Heat-bath dynamics of sequences of 4 letters with forbidden neighbours

Each site of an infinite chain holds one of a, b, c, d. There may be no string cb, cd, da or dd. All allowed configurations have equal weight. At rate 1 each site is redrawn given all the others. Bound the generator's gap Δ in equilibrium.

All bounds are rounded outwards (lower ones down, upper ones up). The percentage width comes from the printed bounds, as does the percentage after “at least”, which is rounded down.

Minus the generator is H = Σhᵢ, with projectors hᵢ = 1 − (conditional average over site i). In each context, with a dot for that site, the odds of a:b:c:d are
1:1:1:0 in a·a b·a
1:1:0:1 in a·b b·b
1:1:1:1 in a·c b·c
1:1:0:0 in a·d b·d
1:0:1:0 in c·a c·c
0:1:1:0 in d·a d·c
Elsewhere its value is forced.
The moves connect all fillings of 2 or more sites, so only constants are invariant.

Path coupling gives Δ ≥ κ if a one-site difference between two copies always heals faster, by κ, than it spreads. The same update rule extends to forbidden configurations, so the copies may pass through those. The difference heals at rate 1, and spreads at the total variation by which it shifts a neighbour's law. When the site beyond is a, b, c, d, that is:
difference | left | right | worst total
a/b | 1/3, 1/3, 1/2, 1/2 | 0, 0, 0, 0 | 1/2
a/c | 1/4, 1/4, 0, 0 | 1/3, 2/3, 1/2, 1/2 | 11/12
a/d | 1/3, 1/3, 1/2, 1/2 | 1/3, 2/3, 1/2, 1/2 | 7/6
b/c | 1/4, 1/4, 1/2, 1/2 | 1/3, 2/3, 1/2, 1/2 | 7/6
b/d | 1/3, 1/3, 0, 0 | 1/3, 2/3, 1/2, 1/2 | 1
c/d | 1/2, 1/2, 1/2, 1/2 | 1/2, 1, 1/2, 1 | 3/2
So κ = 1 − 3/2 = −1/2, which fails.

On 2 free sites (in parentheses) between fixed ones, the slowest blocks of H are
a(aa,ab,ad,ba,bb,bd,ca,db)b (and 1 more with this spectrum): [[8,−2,−2,−2,0,0,−2,0], [−2,8,−2,0,−2,0,0,−2], [−2,−2,7,0,0,−3,0,0], [−2,0,0,8,−2,−2,−2,0], [0,−2,0,−2,8,−2,0,−2], [0,0,−3,−2,−2,7,0,0], [−2,0,0,−2,0,0,4,0], [0,−2,0,0,−2,0,0,4]]/6, characteristic polynomial x(3x − 2)(x − 1)(3x − 4)(x − 2)²(3x² − 6x + 2), eigenvalues 0, (3 − √3)/3, 2/3, 1, 4/3, …
a(aa,ab,ba,bb,ca,db)d (and 1 more with this spectrum): [[7,−3,−2,0,−2,0], [−3,7,0,−2,0,−2], [−2,0,7,−3,−2,0], [0,−2,−3,7,0,−2], [−2,0,−2,0,4,0], [0,−2,0,−2,0,4]]/6, characteristic polynomial x(x − 1)²(x − 2)(3x² − 6x + 2), eigenvalues 0, (3 − √3)/3, 1 (×2), (3 + √3)/3, 2
c(aa,ab,ad,ca)b (and 1 more with this spectrum): [[7,−2,−2,−3], [−2,4,−2,0], [−2,−2,4,0], [−3,0,0,3]]/6, characteristic polynomial x(x − 1)(3x² − 6x + 2), eigenvalues 0, (3 − √3)/3, 1, (3 + √3)/3

A short certificate, checked exactly, is M = 0.58{h₁,h₂} + 0.42{h₂,h₃} + {h₁,h₃} + ΣᵢΣ_P aᵢ(P) Pᵢ ≥ 0, where h = ΣP, with one projector P for each context:
context | a₁, a₂, a₃ | 1 − Σa
a·a, b·a | 0.15, 0.35, 0.22 | 0.28
a·b, b·b | 0.15, 0.4, 0.17 | 0.28
a·c, b·c | 0.28, 0.3, 0.14 | 0.28
a·d | −0.4, 0.8, 0.32 | 0.28
b·d | −0.4, 0.6, 0.52 | 0.28
c·a, d·a | 0.3, 0.55, −0.13 | 0.28
c·c, d·c | 0.4, 0.2, 0.12 | 0.28
The anticommutators have total weight 1 at each distance up to 2, as in H², and farther terms commute and have products ≥ 0. So the translates of M add up to at most H² − 0.28H, and Δ ≥ 0.28.

The transfer matrix on a, b, c, d is [[1,1,1,1], [1,1,1,1], [1,0,1,0], [0,1,1,0]]. From x³(x − 3) = 0 its top eigenvalue is 3, with left vector (5, 4, 6, 3) and right (2, 2, 1, 1). So P(aa) = 10/81, P(ab) = 10/81, P(ac) = 5/81, P(ad) = 5/81, P(ba) = 8/81, P(bb) = 8/81, P(bc) = 4/81, P(bd) = 4/81, P(ca) = 4/27, P(cc) = 2/27, P(db) = 2/27, P(dc) = 1/27.

Upper bounds. A test function Σₓe^(ikx)uₓ gives Δ ≤ f/S, its Dirichlet form over its variance, per site. Below, [w] is 1 where the string w occurs and 0 elsewhere. For u = [b] − [c] at k = 0, f sums probability × rate × |change|² over one direction of each move that contributes: (d→b)b 2/27 × 1/3 × 1; (d→b)c 1/27 × 1/4 × 1; (d→c)c 1/27 × 1/4 × 1; a(b→a)a 10/243 × 1/3 × 1; a(b→a)b 10/243 × 1/3 × 1; a(b→a)c 5/243 × 1/4 × 1; a(b→a)d 5/243 × 1/2 × 1; a(c→a)a 10/243 × 1/3 × 1; a(c→a)c 5/243 × 1/4 × 1; a(c→b)a 10/243 × 1/3 × 4; a(c→b)c 5/243 × 1/4 × 4; b(b→a)a 8/243 × 1/3 × 1; b(b→a)b 8/243 × 1/3 × 1; b(b→a)c 4/243 × 1/4 × 1; b(b→a)d 4/243 × 1/2 × 1; b(c→a)a 8/243 × 1/3 × 1; b(c→a)c 4/243 × 1/4 × 1; b(c→b)a 8/243 × 1/3 × 4; b(c→b)c 4/243 × 1/4 × 4; c(c→a) 2/27 × 1/2 × 1; d(c→b) 1/27 × 1/2 × 4. S is the Fourier sum of the covariances at all distances. The best few distinct bounds from each length of string, with k the best multiple of π/2 or π/3 for each u:
u | mean | covariance at distance 0, 1, … | k | S | f | Δ ≤
[c] | 2/9 | 14/81, 2/81, 0 | 0 | 2/9 | 43/324 | 43/72
[b] − [c] | 2/27 | 374/729, 86/729, 20/729 | 0 | 586/729 | 65/162 | 0.500
[b] − [d] | 5/27 | 272/729, −43/729, 14/729 | π | 386/729 | 25/81 | 225/386
[c] − [d] | 1/9 | 26/81, 2/81, 0 | 0 | 10/27 | 37/162 | 37/60
[bd] | 4/81 | 308/6561, −16/6561, 20/6561 | π | 388/6561 | 77/1458 | 693/776
[db] | 2/27 | 50/729, −4/729, 2/729 | π | 62/729 | 11/162 | 99/124
Optimizing u on 2, 3, 4, 5 sites (8, 24, 72, 216 parameters, 0.2 s) gives Δ ≤ 0.4305, 0.42536, 0.42507, 0.42504 at k = 0.

Lower bounds. Let εₘ be the least nonzero level of m consecutive terms with the worst fixed boundary. Terms more than 1 apart commute, so their products are ≥ 0, and ‖h‖ ≤ 1. Squaring the block and adding its translates, as Knabe did, then gives Δ ≥ (mεₘ − 1)/(m − 1). Gosset and Mozgunov's weights j(m + 1 − j) on the terms give (35/32)(ε₅ − 1/7) at m = 5. More flexibly, a semidefinite program makes Σᵢⱼhᵢhⱼ/(m − |i − j|) − γΣhᵢ/m + Y⊗1 − 1⊗Y ≥ 0 on the block, where Y acts on the excited states of m − 1 terms, within each class of strings that they connect. Over all translates Y cancels and only distant products are missing, so H² ≥ γH and Δ ≥ γ.
m | largest matrix | εₘ ≥ | that boundary | Knabe | Gosset–Mozgunov | unknowns in Y | γ | seconds
2 | 12 | 0.4226 | a…b | none | none | 30 | 0.327 | 0.09
3 | 36 | 0.3655 | c…d | 0.0482 | 0.0909 | 376 | 0.4215 | 0.2
4 | 108 | 0.3860 | c…d | 0.181 | 0.221 | 3708 | 0.42492 | 12
5 | 324 | 0.3867 | c…d | 0.233 | 0.266 | – | not run | 0.3

What mattered at m = 3. Each version of that inequality is limited by a worst block state (uncertified), whose products at distance 0, 1, … add up to about the best γ, in units of its energy. With Y = 0 it has 17, 51, 32% of its energy on successive terms (averaged over degenerate states), whereas Y forces equal shares.
version | % of its energy in the leading contexts | products by distance | γ
Y = 0 | a·d: 18.8, b·d: 13.1, a·b: 12.5, b·b: 12.5, the rest: 43.1 | 1.0000, −0.9535, 0.0101 | 0.0566
no products beyond distance 1 | b·b: 28, a·b: 28, b·a: 9, a·a: 8, the rest: 27 | 1.000, −0.636 | 0.364
full | b·a: 17, a·a: 16, b·b: 12, d·a: 11, the rest: 44 | 1.000, −0.592, 0.013 | 0.4215

So 0.42492 ≤ Δ ≤ 0.42504, a width of 0.028% of the upper bound. The level ε₅ ≤ 0.3868, with ≈0, 1, 12, 50, 37% of its energy on successive terms (averaged over its degenerate states), lies at least 8.9% below Δ: the ends put it inside the bulk gap.